A ground-state bootstrap for a spin-½ chain of period two with XIZ, ZX, X and Z terms

Each cell n ∈ ℤ has two spins ½, with Pauli matrices (Xₙ, Yₙ, Zₙ) and (X′ₙ, Y′ₙ, Z′ₙ), and

H = Σₙ [−XₙZₙ₊₁ + Z′ₙXₙ₊₁ + 1.5 X′ₙ − 2 Zₙ].

Without a trial state, bound ⟨XₙXₙ₊₁⟩ and the energy per cell, e, in every translation-invariant ground state.

Bounds are rounded outwards (lower ones down, upper ones up). Widths and percentages come from the printed bounds.

A ground state is stationary and no local operator A can lower its energy, so ⟨[H, A]⟩ = 0 and ⟨A†[H, A]⟩ ≥ 0. For example,

[H, Xₙ] = 2i(−2Yₙ − Xₙ₋₁Yₙ),
[H, Zₙ] = 2i(−Z′ₙ₋₁Yₙ + YₙZₙ₊₁),
[H, X′ₙ] = 2i(Y′ₙXₙ₊₁),
[H, Z′ₙ] = 2i(−1.5Y′ₙ).

A semidefinite program over locally translation-invariant density matrices on four spins (ordered 1, 1′, 2, …) gives only ⟨XₙXₙ₊₁⟩ ≥ −1. Each line adds one equation, or the real part of one inequality, rescaled and with its strings translated to the origin. It was picked for its gain and brevity, from up to 12 violated ones tried at that step. Its value at the previous optimum and the program's new bound follow.
- A = X₁ + iY₁: ⟨2X₁ − 4Z₁ + Z′₁X₂ − 3X₁Z₂⟩ ≤ −4 (was 0.00), and now ⟨XₙXₙ₊₁⟩ ≥ −0.555.
- A = Y₁: ⟨2X₁ + Z′₁Z₂ + X₁X₂ − Z₁Z₂⟩ = 0 (was −0.77), and now ⟨XₙXₙ₊₁⟩ ≥ −0.460.
- A = Y′₁ − iZ′₁: ⟨3X′₁ + Z′₁X₂⟩ ≤ −3 (was −0.64), and now ⟨XₙXₙ₊₁⟩ ≥ −0.379.
- A = X₁Y′₁: ⟨3X₁Z′₁ − 4Y₁Y′₁ − 2X₁X′₁X₂ − 2X₁Y₂Y′₂⟩ = 0 (was 1.21), and now ⟨XₙXₙ₊₁⟩ ≥ −0.345.

Starting afresh from ⟨XₙXₙ₊₁⟩ ≤ 1:
- A = X₁ + iY₁: ⟨2X₁ − 4Z₁ + Z′₁X₂ − 3X₁Z₂⟩ ≤ −4 (was 0.00), and now ⟨XₙXₙ₊₁⟩ ≤ 0.450.
- A = Y′₁ − iZ′₁: ⟨3X′₁ + Z′₁X₂⟩ ≤ −3 (was −0.63), and now ⟨XₙXₙ₊₁⟩ ≤ 0.368.
- A = Y₁: ⟨2X₁ + Z′₁Z₂ + X₁X₂ − Z₁Z₂⟩ = 0 (was −0.52), and now ⟨XₙXₙ₊₁⟩ ≤ 0.335.
- A = Y₁Z′₁: ⟨4X₁Z′₁ − 3Y₁Y′₁ − 2Z₁Z′₁Z₂ + 2Z′₁Z₂Z′₂ + 2X₁X₂Z′₂⟩ = 0 (was −1.10), and now ⟨XₙXₙ₊₁⟩ ≤ 0.313.

Starting afresh from e ≤ 3.889:
- A = X₁ + iY₁: ⟨2X₁ − 4Z₁ + Z′₁X₂ − 3X₁Z₂⟩ ≤ −4 (was 5.95), and now e ≤ −0.499.
- A = Y′₁ − iZ′₁: ⟨3X′₁ + Z′₁X₂⟩ ≤ −3 (was 3.00), and now e ≤ −3.289.
- A = Y₁: ⟨2X₁ + Z′₁Z₂ + X₁X₂ − Z₁Z₂⟩ = 0 (was −0.96), and now e ≤ −3.360.

The state may be averaged over complex conjugation and over the Pauli strings that commute with H, which settles many equations. With the remaining ones that fit the window (for single strings A within it), and the inequalities of all A on k adjacent spins, the bounds are as follows. Widths are those of e, relative to the estimate |e| ≈ 3.86781 from the trial state below.

spins | k | equations | ⟨XₙXₙ₊₁⟩ | e | width / |e| | time
3 | 1 | 3 | −0.301 to 0.305 | −3.892 to −3.530 | 9.4% | 0.07 s
4 | 1 | 9 | −0.199 to 0.233 | −3.889 to −3.554 | 8.7% | 0.1 s
5 | 3 | 67 | 0.0889 to 0.0967 | −3.86796 to −3.86706 | 0.023% | 3 s

A matrix-product state of bond dimension 16 has ⟨XₙXₙ₊₁⟩ = 0.0907 and proves e ≤ −3.86781. On five spins:

conditions | ⟨XₙXₙ₊₁⟩
equations only | −0.703 to 0.836
equations, k = 1 | 0.026 to 0.155
equations, k = 2 | 0.085 to 0.098
equations, k = 3 | 0.0889 to 0.0967
e ≤ −3.86781 only | 0.055 to 0.112
equations, k = 3, e ≤ −3.86781 | 0.0889 to 0.0915

The interval from commutators, of width 0.0078, is 7.3 times narrower than the one from the trial energy, of width 0.057. On five spins positivity alone gives e ≥ −3.8689, and commutators raise that to −3.86796, closing about 86% of its gap to −3.86781. Without a trial state, the best bounds are 0.0889 ≤ ⟨XₙXₙ₊₁⟩ ≤ 0.0967 and −3.86796 ≤ e ≤ −3.86706. They come from the first table's row for five spins. The programs' certificates are not printed.